A moment hierarchy for spins 3/2 on a polyhedron of 18 triangles and 6 pentagons

All 20 sites have spin s = 3/2. H = Σ J Sᵢ·Sⱼ over 42 bonds:
J = 1 on the path 1–2–…–20, 1–4, 1–6, 2–4, 2–12, 2–13, 3–10, 4–6, 4–10, 5–10, 6–8, 7–13, 7–18, 8–18, 9–11, 9–16, 11–16, 12–14, 14–19, 14–20, 15–19, 16–19, 17–19, 18–20
It has 1.1×10¹² states and 12 site symmetries. Enclose its ground-state energy E₀.

Bounds are rounded outwards (lower ones down, upper ones up). Gaps and percentages come from the printed bounds.

Luttinger–Tisza. As a matrix, J + diag(μ) ⪰ 0 for μ = 2 on {1,3,5,7,8,9,11,12,13,15,17,20}, 3 on {2,6,10,14,16,18} and 1.5 on {4,19}. Then H + ½Σ μSᵢ² is a sum of squares, and E₀ ≥ −½Σ μ s(s+1) = −½(12×2×3.75 + 6×3×3.75 + 2×1.5×3.75) ≥ −84.375. With s² instead, unentangled states have ⟨H⟩ ≥ −50.625.

Or split H into solvable pieces and their symmetry images, and add up the minima. S(A) sums the spins on the sites A:
  0.5 S₇·S(6,13,18) ≥ −0.5×(3/2)×(9/2 + 1) = −4.125 [6 images]
  0.5 S₁·S(2,6) ≥ −0.5×(3/2)×(3 + 1) = −3; likewise S₃·S(2,10), S₅·S(6,10), S₁₅·S(14,16), S₁₇·S(16,18) and S₂₀·S(14,18)
  0.25 S(1,2,4)² ≥ 0.25×(1/2)×(3/2) = 0.1875 [12 images]
  0.25 S(2,12,13)² ≥ 0.25×(1/2)×(3/2) = 0.1875; likewise S(6,7,8)², S(7,8,18)², S(9,10,11)², S(9,11,16)² and S(12,13,14)²
Pairs in several pieces get their full J: 2×0.5 = 1 on 1–2, 1–4, 2–4, 2–12, 7–8, 7–13 (and pairs equivalent by symmetry). Subtract the squares' s(s+1) terms, 13.5×3.75 = 50.625. So E₀ ≥ −6×4.125 − 6×3 + 12×0.1875 + 6×0.1875 − 50.625 = −90. Luttinger–Tisza's optimum would make 0.5 S₁·S(2,6) ≈ −3.28, below its minimum.

From above, couple spins of sizes a and b to c (a ⊗ b → c), step by step. In a coupled state Sᵢ acts as gᵢS(A) (projection theorem), with g = 1 at first. Joining A to B adds the energy K times the product S(A)·S(B), where K = Σ J gᵢgⱼ over the bonds between them:
  Align S(1,3,5) to 9/2: g = 1/3.
  Align S(2,6,10) to 9/2: g = 1/3.
  Align S(7,9,12) to 9/2: g = 1/3.
  Align S(8,11,13) to 9/2: g = 1/3.
  Align S(14,16,18) to 9/2: g = 1/3.
  Align S(15,17,20) to 9/2: g = 1/3.
  S(15,17,20) with S₁₉, 9/2 ⊗ 3/2 → 4: product (20 − 24.75 − 3.75)/2 = −4.25, K = 3×1×(1/3) = 1, energy −4.25; g scales by (24.75 − 4.25)/20 = 41/40 and −1/40.
  S(1,3,5) with S₄, 9/2 ⊗ 3/2 → 4: product (20 − 24.75 − 3.75)/2 = −4.25, K = 3×1×(1/3) = 1, energy −4.25; g scales by (24.75 − 4.25)/20 = 41/40 and −1/40.
  S(7,9,12) with S(8,11,13), 9/2 ⊗ 9/2 → 4: product (20 − 24.75 − 24.75)/2 = −14.75, K = 6×1×(1/3)×(1/3) = 2/3, energy −59/6; g scales by 1/2 and 1/2.
  S(7,8,9,11,12,13) with S(15,17,19,20), 4 ⊗ 4 → 8: product (72 − 20 − 20)/2 = 16, K = 0, energy 0; g scales by 1/2 and 1/2.
  S(7,8,9,11,12,13,15,17,19,20) with S(14,16,18), 8 ⊗ 9/2 → 7/2: product (15.75 − 72 − 24.75)/2 = −40.5, K = 6×1×(1/12)×(1/3) + 6×1×(41/240)×(1/3) + 3×1×(−1/80)×(1/3) = 119/240, energy −3213/160; g scales by (72 − 40.5)/15.75 = 2 and −1.
  S(1,3,4,5) with S(7,8,9,11…20), 4 ⊗ 7/2 → 15/2: product (63.75 − 20 − 15.75)/2 = 14, K = 0, energy 0; g scales by (20 + 14)/63.75 = 8/15 and 7/15.
  S(1,3,4,5,7,8,9,11…20) with S(2,6,10), 15/2 ⊗ 9/2 → 3: product (12 − 63.75 − 24.75)/2 = −38.25, K = 6×1×(41/225)×(1/3) + 3×1×(−1/75)×(1/3) + 6×1×(7/90)×(1/3) = 38/75, energy −19.38.
So E₀ ≤ −2×4.25 − 59/6 − 3213/160 − 19.38 < −57.794, with S = 3.

Matrix-product states of spin 3 keeping 10, 30, 100 and 300 multiplets (41 s) certify E₀ ≤ −60.278, −61.796, −62.287 and −62.377. From below, minimize ⟨H⟩ over moments that obey ⟨O†O⟩ ≥ 0 for O in a growing span of operators, and two commutator conditions that any ground state meets. Quadratics are Sᵢ·Sⱼ, Sᵢ×Sⱼ and the symmetric traceless tensors SᵢᵃSⱼᵇ (also with i = j). Gaps are relative to the best trial energy, −62.377:
  the identity and the 20 spins, which is Luttinger–Tisza with the best μ (26 moments, <0.1 s): E₀ ≥ −84.375, gap 35%
  + quadratics on the 42 bonds (344 moments, 0.2 s): E₀ ≥ −66.265, gap 6.2%
  + quadratics on 117 pairs within distance 2 (1337 moments, 3 s): E₀ ≥ −65.134, gap 4.4%
  + quadratics on all 190 pairs (1687 moments, 8 s): E₀ ≥ −64.533, gap 3.5%
  + ⟨[H, Sᵢ·Sⱼ×Sₖ]⟩ = 0 (1687 moments, 9 s): E₀ ≥ −64.397, gap 3.2%
  + ⟨[O†, [H, O]]⟩ ≥ 0 (1687 moments, 21 s): E₀ ≥ −64.089, gap 2.7%
So −3.2045 ≤ E₀/20 ≤ −3.1188. Entanglement gains at least −50.625 + 62.377 = 11.752, and the enclosure's width, 1.712, is 15% of that.

The quadratics gain 19.842 in reaching −64.533. That bound falls to −67.184 (13% of the gain lost) without Sᵢ·Sⱼ, falls to −77.795 (67% of the gain lost) without Sᵢ×Sⱼ and falls to −64.562 (under 1% of the gain lost) without the tensors.

Uncertified mean ⟨Sᵢ·Sⱼ⟩ in the last relaxation (trial state in brackets), for 66 of the 190 pairs:
  distance 1: −2.18 (−2.28) on 12 pairs like 1–2, −1.60 (−1.40) on 6 pairs like 1–4, −0.12 (−0.20) on 6 pairs like 2–4, −1.51 (−1.29) on 12 pairs like 2–12, −0.93 (−1.39) on 3 pairs like 7–8, −2.21 (−1.94) on 3 pairs like 7–13
  distance 2: 1.97 (2.08) on 6 pairs like 1–3
  distance 3: 0.33 (0.60) on 12 pairs like 1–9
  distance 4: 1.00 (1.28) on 6 pairs like 1–15
The pieces' gap of 44% arises as the trial state's unrounded correlations give 0.5 S₇·S(6,13,18) ≈ −2.3 against −4.125, 0.5 S₁·S(2,6) ≈ −2.28 against −3, 0.25 S(1,2,4)² ≈ 0.87 against 0.1875 and 0.25 S(2,12,13)² ≈ 0.83 against 0.1875.

With ⟨H⟩ at most the trial energy, quadratics and commutators certify that in any ground state ⟨Sᵢ·Sⱼ⟩, averaged over the 6 pairs like 2–4, is in [−1.78, 1.63], which leaves its sign open. Likewise S(S+1) ≤ 43.8, so the total spin is at most 6.